The second ⁴P° level of Fe²³⁺, by projecting the repulsion

Fe²³⁺ has three electrons around a clamped point nucleus of charge Z = 26. In the continuum, H = Σᵢ(pᵢ²/2 − 26/rᵢ) + Σᵢ<ⱼ 1/rᵢⱼ hartree. The sector ⁴P° has spin 3/2, L = 1 and odd parity, with multiplets at E₁ ≤ E₂ ≤ …. Enclose E₂.

Bounds and ranges are rounded outwards (lower ends down, upper ends up), with the blocks' levels rounded down. The shares kept and each step's gap come from the printed numbers.

Without repulsion the orbitals lie at −338/n², and ⁴P° begins with 1s2s2p at −507; 1s2s3p, 1s2p3s and 1s2p3d at −460.056. So E₂ ≥ −460.056. As Z → ∞ the second level becomes 96.3% 1s2s3p, 2.5% 1s2p3d and 1.2% 1s2p3s. The hydrogenic Slater integrals of 1s2s3p, in units of Z, are F⁰ = 17/81, G⁰ = 16/729 for 1s2s; F⁰ = 1783/16384, G¹ = 891/65536 for 1s3p; F⁰ = 35161/390625, G¹ = 82944/9765625 for 2s3p.

For a projector P on pair functions, Cauchy–Schwarz gives 1/r₁₂ ≥ P(P r₁₂ P)⁻¹P (Bazley). With a single function this replaces ⟨1/r₁₂⟩ by 1/⟨r₁₂⟩. At Z = 26 the three pairs of 1s2s3p ⁴P° are:
pair | number | ⟨1/r₁₂⟩ | ⟨r₁₂⟩ | share kept
1s2s ³S | 1 | F⁰ − G⁰ = 4.886 | 0.2408 | 85%
1s3p ³P° | 1 | F⁰ − G¹/3 = 2.712 | 0.4860 | 76%
2s3p ³P° | 1 | F⁰ − G¹/3 = 2.267 | 0.5419 | 81%
Summed over pairs, that keeps 8.06 of a repulsion of 9.87. With 1s2p3d and 1s2p3s mixed in, the first-order repulsion is 0.37718Z = 9.81.

Let P cover all pairs from 1s–3s, 2p–3p, 3d, so that an electron outside this set feels no repulsion. Lower all omitted orbitals of each l to the first of them, written for instance ≥4p (Fox). This comparison Hamiltonian splits into blocks. The inner block, with all three in the set, has 16 states, starting at −494.558 and −451.699. The others have infinitely degenerate levels. Here are the lowest few, one for each symmetry of the core, which is named by its largest component:
1s2s ³S + ≥4p: −418.190 − 338/16 ≥ −439.315
1s2p ³P° + ≥4s: −417.425 − 338/16 ≥ −438.550
1s3d ³D + ≥4p: −373.102 − 338/16 ≥ −394.227
1s + ≥4s, ≥4p: −338.000 − 338/16 − 338/16 ≥ −380.250
No such block undercuts −451.699, so E₂ ≥ −451.699.

Next we add hydrogenic shells or compact orbitals r^(l+j) exp(−20.8r), j = 0, 1, …, whose one-electron levels are also replaced by lower bounds. Compact (1,1) means one s and one p in all. At each step E₂ lies above the lesser of the two block columns, and below full CI in the same orbitals, all verified in interval arithmetic. Gaps are relative to 9.626, the best CI energy's rise above −460.056, and times leave out the integrals and the other moves.
step | added | states | inner block's second level | lowest other block | CI | gap | seconds | other moves tried, and their gaps
1 | 1s–3s, 2p–3p, 3d | 16 | −451.699 | ³S + ≥4p at −439.315 | −450.201 | 16% | 0.04 | –
2 | compact (1,1) | 42 | −450.864 | ³S + ≥4p at −438.890 | −450.262 | 6.3% | 0.01 | 4s, 4p: 12%
3 | compact (2,2,1) | 124 | −450.592 | ³S + ≥4p at −438.822 | −450.345 | 2.6% | 0.03 | 4s, 4p: 4.1%
4 | compact (3,3,2,1) | 320 | −450.502 | ³S + ≥4p at −438.805 | −450.390 | 1.2% | 0.1 | 4s, 4p: 1.5%; 4d: 2.5%
5 | compact (5,4,3,2) | 752 | −450.466 | ³S + ≥4p at −438.798 | −450.413 | 0.55% | 0.1 | 4s, 4p: 0.66%; 4d: 1.1%
6 | compact (7,6,5,4,3) | 2852 | −450.443 | ³S + ≥4p at −438.792 | −450.428 | 0.16% | 0.2 | 4s, 4p: 0.34%; 4d: 0.53%
7 | 4s, 4p | 3372 | −450.442 | ³P° + ≥4d at −437.841 | −450.430 | 0.12% | 0.3 | 4d: 0.16%
8 | 4d | 3825 | −450.442 | ³S + ≥5p at −431.187 | −450.430 | 0.12% | 0.3 | 5s, 5p: 0.12%
Thus −450.442 ≤ E₂ ≤ −450.430, from step 8.

These diagnostics are uncertified, and use unrounded values. The last CI state's repulsion of 9.44 comes mainly from the pair symmetries below. The fourth column is the share that the projection misses in each step's own CI state. The last is how far the second inner level, whichever state that then is, falls if this symmetry's repulsion is dropped.
symmetry | pairs | repulsion | missed at steps 1–8 | fall
³P° | 2.00 | 4.75 | 19%, 4.6%, 1.4%, 0.67%, 0.34%, 0.13%, 0.12%, 0.12% | 7.21
³S | 0.97 | 4.63 | 11%, 1.7%, 0.66%, 0.38%, 0.23%, 0.11%, 0.11%, 0.11% | 4.78
³D | 0.03 | 0.0665 | 15%, 15%, 4.0%, 0.98%, 0.33%, 0.040%, 0.040%, 0.030% | 1.22
In all 0.011 is missed, 54% of it in ³P° pairs, against a last gap of 0.012. Traces aside, the CI state (in brackets, the inner block's) has 1.974 (1.975) s, 1.000 (1.000) p and 0.026 (0.025) d electrons, and in unscreened orbitals it includes 95.1% (95.1%) 1s2s3p, 2.5% (2.5%) 1s2p3d, 1.2% (1.2%) 1s2p3s and 0.65% (0.64%) 1s2s4p.

The ⁴P° continuum starts at the lowest ³S level of Fe²⁴⁺, which a separate calculation puts in [−417.662, −417.661]. So E₂ is bound by 32.768 to 32.781 hartree (891.66 to 892.02 eV). Step 8's other eigenvalues put E₁ in [−493.056, −493.034]. With the inner block's next level in place of its second, the lower bound on E₃ first clears −450.430 at step 2, with −450.303, and reaches −449.795 at step 6, which proves E₃ − E₂ ≥ 0.635.

Beyond first order, Δ = E₂ + (49/72)Z² − 0.37718Z lies in [−0.194, −0.181]. Projection and CI at other charges give:
Si¹¹⁺, Z = 14 (1s–6s, 2p–6p, 3d–4d + 25 compact): E₂ in [−128.2963, −128.2909], Δ in [−0.1880, −0.1825]
Ar¹⁵⁺, Z = 18 (1s–4s, 2p–4p, 3d–4d + 25 compact): E₂ in [−213.9003, −213.8926], Δ in [−0.1896, −0.1818]